Freezing one spin at a time: a lower bound for a 16-site piece of the square lattice in the Hubbard model

The sites, with one orbital each, lie on a square grid:

 1   2   3   4   5   6
 7   8   9  10
    11  12  13  14
            15  16

The 21 nearest-neighbour bonds are 1–2–3–4–5–6, 7–8–9–10, 11–12–13–14, 15–16, 1–7, 2–8, 3–9, 4–10, 8–11, 9–12, 10–13, 13–15 and 14–16. The Hamiltonian is H = −t Σ hᵢⱼ + U Σ nᵢ↑nᵢ↓, where hᵢⱼ = Σσ (c†ᵢσ cⱼσ + h.c.) hops along a bond. Here t = 1 and U = 8, so energies are in units of t.

We bound E₀, the lowest energy of this finite lattice model with 14 electrons, from below using only 16×16 matrices.

Bounds are rounded outwards (lower ones down, upper ones up), unless marked “about”. Gaps and percentages come from the printed numbers.

The one-electron levels are ±3.0208, ±2.2400, ±1.8231, ±1.4456, ±1, ±0.6146, ±0.2581 and 0 (twice), so 14 free electrons close a shell below a gap of 0.2581. Minimizing the one-body part and the interaction separately gives about −20.80. From above, the best determinant found, with Sᶻ = 2, gives −7.124 and a matrix-product state of bond dimension 200 gives E₀ ≤ −9.357, a correlation energy of 2.233.

Every multiplet has a state with seven electrons of each spin. Write H = H↑ + H↓, where H↑ has the up spins' one-body terms and half of the interaction. The down electrons don't move in H↑ (a Falicov–Kimball model), so its minimum is found by freezing them on seven sites, raising those by 4, and filling the lowest seven levels. H↓ has the same minimum. There are 11,440 patterns, in 8,437 symmetry classes, and all were bounded in interval arithmetic in 0.4 s. These are the lowest eight and the highest two. A bond is cut if just one of its ends holds a frozen electron.

frozen on | equivalent patterns | bonds cut | moving electrons there | energy ≥
{1, 4, 6, 7, 11, 14, 15} | 1 | 12 | 0.40 | −5.9292
{1, 5, 6, 10, 12, 14, 15} | 1 | 13 | 0.40 | −5.8030
{1, 4, 6, 7, 11, 14, 16} | 2 | 10 | 0.35 | −5.8004
{2, 6, 7, 9, 11, 14, 16} | 2 | 14 | 0.42 | −5.7918
{1, 3, 5, 6, 12, 14, 15} | 1 | 13 | 0.39 | −5.7697
{4, 6, 7, 11, 14, 15, 16} | 1 | 10 | 0.34 | −5.7657
{1, 4, 6, 7, 10, 11, 12} | 1 | 10 | 0.36 | −5.7643
{2, 6, 7, 9, 11, 14, 15} | 1 | 16 | 0.48 | −5.7618
{2, 3, 4, 9, 10, 12, 13} | 1 | 7 | 0.34 | −4.1380
{2, 3, 4, 8, 9, 10, 13} | 1 | 8 | 0.41 | −4.0278

With {1, 4, 6, 7, 11, 14, 15} frozen, the filled levels are −2.676, −1.623, −0.679, −0.572, −0.267, −0.065 and −0.048, and the next is 1.212. Before rounding, the filled levels add up to the table's first energy, so E₀ ≥ 2×(−5.9292) = −11.8584. That closes 78% of the distance from −20.80 to the upper bound and leaves 112% of the correlation energy.

Nothing yet makes the frozen and the moving electrons share one density, as the two spins do at Sᶻ = 0 in any multiplet. Adding Σ wᵢ(nᵢ↑ − nᵢ↓) to H↑ and subtracting it from H↓ leaves H unchanged, and keeps the halves mirror images. A moving electron now pays wᵢ and a frozen one −wᵢ. The table gives mean densities per spin and site for the pattern above, each rounded on its own, and tuned values of w, with w₁ = 0.

equivalent sites | frozen | moving | trial state | w
1 | 1 | 0.03 | 0.45 | 0
2 | 0 | 0.65 | 0.45 | 0.06
3 | 0 | 0.70 | 0.43 | 0.06
4 | 1 | 0.09 | 0.38 | 0.08
5 | 0 | 0.91 | 0.45 | 0.04
6 | 1 | 0.05 | 0.48 | −0.06
7 | 1 | 0.04 | 0.46 | −0.01
8 | 0 | 0.72 | 0.40 | 0.12
9 | 0 | 0.61 | 0.38 | 0.1
10 | 0 | 0.72 | 0.41 | 0.04
11 | 1 | 0.06 | 0.44 | 0
12 | 0 | 0.73 | 0.42 | 0.06
13 | 0 | 0.67 | 0.41 | 0.12
14, 15 | 1 | 0.07 | 0.48 | −0.01
16 | 0 | 0.90 | 0.48 | 0.01

lowest patterns now | bonds cut | filled levels' sum ≥ | Σw over the pattern | energy ≥
{1, 2, 6, 8, 9, 11, 16} | 10 | −5.2954 | 0.23 | −5.5254
{2, 6, 7, 9, 11, 14, 16} | 14 | −5.4342 | 0.09 | −5.5242
{1, 2, 4, 5, 9, 12, 16} | 13 | −5.1728 | 0.35 | −5.5228
{4, 5, 7, 8, 9, 12, 16} | 12 | −5.1217 | 0.4 | −5.5217
{1, 2, 8, 12, 13, 14, 16} | 10 | −5.1600 | 0.36 | −5.5200
{2, 7, 8, 12, 13, 14, 16} | 10 | −5.1699 | 0.35 | −5.5199

So E₀ ≥ 2×(−5.5254) = −11.0508, and the gap shrinks by 32%, to 76% of the correlation energy. For other U and electron numbers N the same steps give:

U | N | a lowest pattern at w = 0 | bonds cut | E₀ ≥ | with tuned w | E₀ ≤ (determinant)
−4 | 14 | {1, 3, 5, 8, 10, 12, 16} | 19 | −39.757 | −39.513 | −36.522
0.5 | 14 | {2, 4, 6, 9, 11, 14, 15} | 17 | −19.619 | −19.353 | −19.214
2 | 14 | {2, 6, 7, 9, 11, 14, 15} | 16 | −16.777 | −16.310 | −14.760
4 | 14 | {2, 6, 7, 9, 11, 14, 15} | 16 | −14.301 | −13.715 | −10.649
16 | 14 | {1, 4, 5, 6, 7, 11, 16} | 8 | −10.052 | −9.377 | −5.677
8 | 8 | {1, 5, 6, 7} | 3 | −15.436 | −14.500 | −11.210
8 | 10 | {1, 6, 7, 14, 16} | 5 | −15.334 | −14.604 | −10.446
8 | 12 | {1, 6, 7, 14, 15, 16} | 5 | −14.235 | −13.356 | −9.022
8 | 16 | {1, 3, 5, 8, 10, 12, 14, 15} | 21 | −8.290 | −8.290 | −5.017
8 | 18 | {2, 3, 5, 8, 9, 10, 12, 13, 16} | 12 | 4.141 | 4.949 | 8.876
8 | 20 | {2, 3, 4, 5, 8, 9, 10, 11, 12, 13} | 5 | 17.765 | 18.644 | 22.913